Casimir bounds for Fe₉ as a 9-site fragment of the simple cubic lattice

All 9 sites are Fe³⁺ (s = 5/2). H = Σ J Sᵢ·Sⱼ over 13 bonds (model values, cm⁻¹):
J = 60 on 1–2, 2–3, 2–4, 2–6, 3–5, 3–7, 4–5, 4–8, 6–7, 6–8
J = 20 on 5–9, 7–9, 8–9
Bound E₀, the lowest of its 1.0×10⁷ energies, by splitting H into solvable pieces.

Bounds are rounded outwards (lower ones down, upper ones up). Gaps, the slack and its shares come from the printed numbers.

If H is a sum of pieces, E₀ is at least the sum of their lowest eigenvalues. S(A) sums the spins on the sites A, so S(A)² = Σ s(s+1) + 2Σ Sᵢ·Sⱼ. Two such spins of sizes a and b, coupled to c (written a ⊗ b → c), have S(A)·S(B) = [c(c+1) − a(a+1) − b(b+1)]/2. Images are under the 6 symmetries generated by (4 6)(5 7) and (3 4)(7 8).

Minimizing each bond, E₀ ≥ −10×60×(5/2)×(5/2 + 1) − 3×20×(5/2)×(5/2 + 1) = −5775. That would need S₂·S(1,3,4,6) = −4×8.75 = −35, below its minimum −27.5.

A star is a site with some of its neighbours. A linear program shares the couplings among stars:
  40 S₃·S(2,5,7) ≥ −40×(5/2)×(15/2 + 1) = −850; likewise S₄·S(2,5,8) and S₆·S(2,7,8)
  20 S₅·S(3,4,9) ≥ −20×(5/2)×(15/2 + 1) = −425; likewise S₇·S(3,6,9) and S₈·S(4,6,9)
  20 S₂·S(1,3) ≥ −20×(5/2)×(5 + 1) = −300; likewise S₂·S(1,4) and S₂·S(1,6)
Pairs in several pieces get their full J: 3×20 = 60 on 1–2; 40 + 20 = 60 on 2–3, 3–5 (and pairs equivalent by symmetry). So E₀ ≥ −3×850 − 3×425 − 3×300 = −4725. Bicliques such as S(2,5)·S(3,4) gain nothing.

Any state's mean energy bounds E₀ from above. A collinear state with 2, 5, 7, 8 down satisfies every bond and gives −10×375 − 3×125 = −4125. In a coupled state Sᵢ acts as gᵢS(A) (projection theorem), with g = 1 at first. Joining A to B adds the energy K times the product S(A)·S(B), where K = Σ J gᵢgⱼ over the bonds between them:
  Align S(1,3,4,9) to 10: g = 1/4.
  Align S(2,7,8) to 15/2: g = 1/3.
  S(1,3,4,9) with S₅, 10 ⊗ 5/2 → 15/2: product (63.75 − 110 − 8.75)/2 = −27.5, K = 2×60×(1/4) + 20×(1/4) = 35, energy −962.5; g scales by (110 − 27.5)/63.75 = 22/17 and −5/17.
  S(1,3,4,5,9) with S₆, 15/2 ⊗ 5/2 → 10: product (110 − 63.75 − 8.75)/2 = 18.75, K = 0, energy 0; g scales by (63.75 + 18.75)/110 = 3/4 and 1/4.
  S(1,3,4,5,6,9) with S(2,7,8), 10 ⊗ 15/2 → 5/2: product (8.75 − 110 − 63.75)/2 = −82.5, K = 5×60×(33/136)×(1/3) + 3×60×(1/4)×(1/3) + 2×20×(33/136)×(1/3) = 42.5, energy −3506.25.
So E₀ ≤ −962.5 − 3506.25 = −4468.75, with S = 5/2.

method | certified E₀ | relative gap to −4558.0
13 bonds | ≥ −5775.0 | 27%
+ 39 stars | ≥ −4725.0 | 3.7%
+ 6 bicliques | ≥ −4725.0 | 3.7%
+ mixtures of S(A)², S(B)², S(A)·S(B) (0.2 s) | ≥ −4725.0 | 3.7%
SDP, ⟨O†O⟩ ≥ 0 for O linear in the spins (13 moments, <0.1 s) | ≥ −5775.1 | 27%
SDP, O quadratic (171 moments, 0.1 s) | ≥ −4562.6 | 0.10%
collinear | ≤ −4125.0 | 9.5%
coupled | ≤ −4468.7 | 2.0%
matrix-product state (80 multiplets kept, S = 5/2, 3 s) | ≤ −4558.0 | 0

Uncertified ⟨Sᵢ·Sⱼ⟩, averaged over images, in the matrix-product state (coupled state in brackets): −7.05 (−6.67) on 1–2, −6.66 (−6.74) on 2–3, −7.04 (−6.81) on 3–5, −6.68 (−6.74) on 5–9. The last split's slack, −4558 + 4725 = 167, divides among its pieces by how far their means in that state (from unrounded correlations) exceed their minima:
piece | mean | minimum | share with images
20 S₂·S(1,3) | −274.3 | −300 | 46%
40 S₃·S(2,5,7) | −829.8 | −850 | 36%
20 S₅·S(3,4,9) | −415.3 | −425 | 17%
Rounding makes the shares total 99%.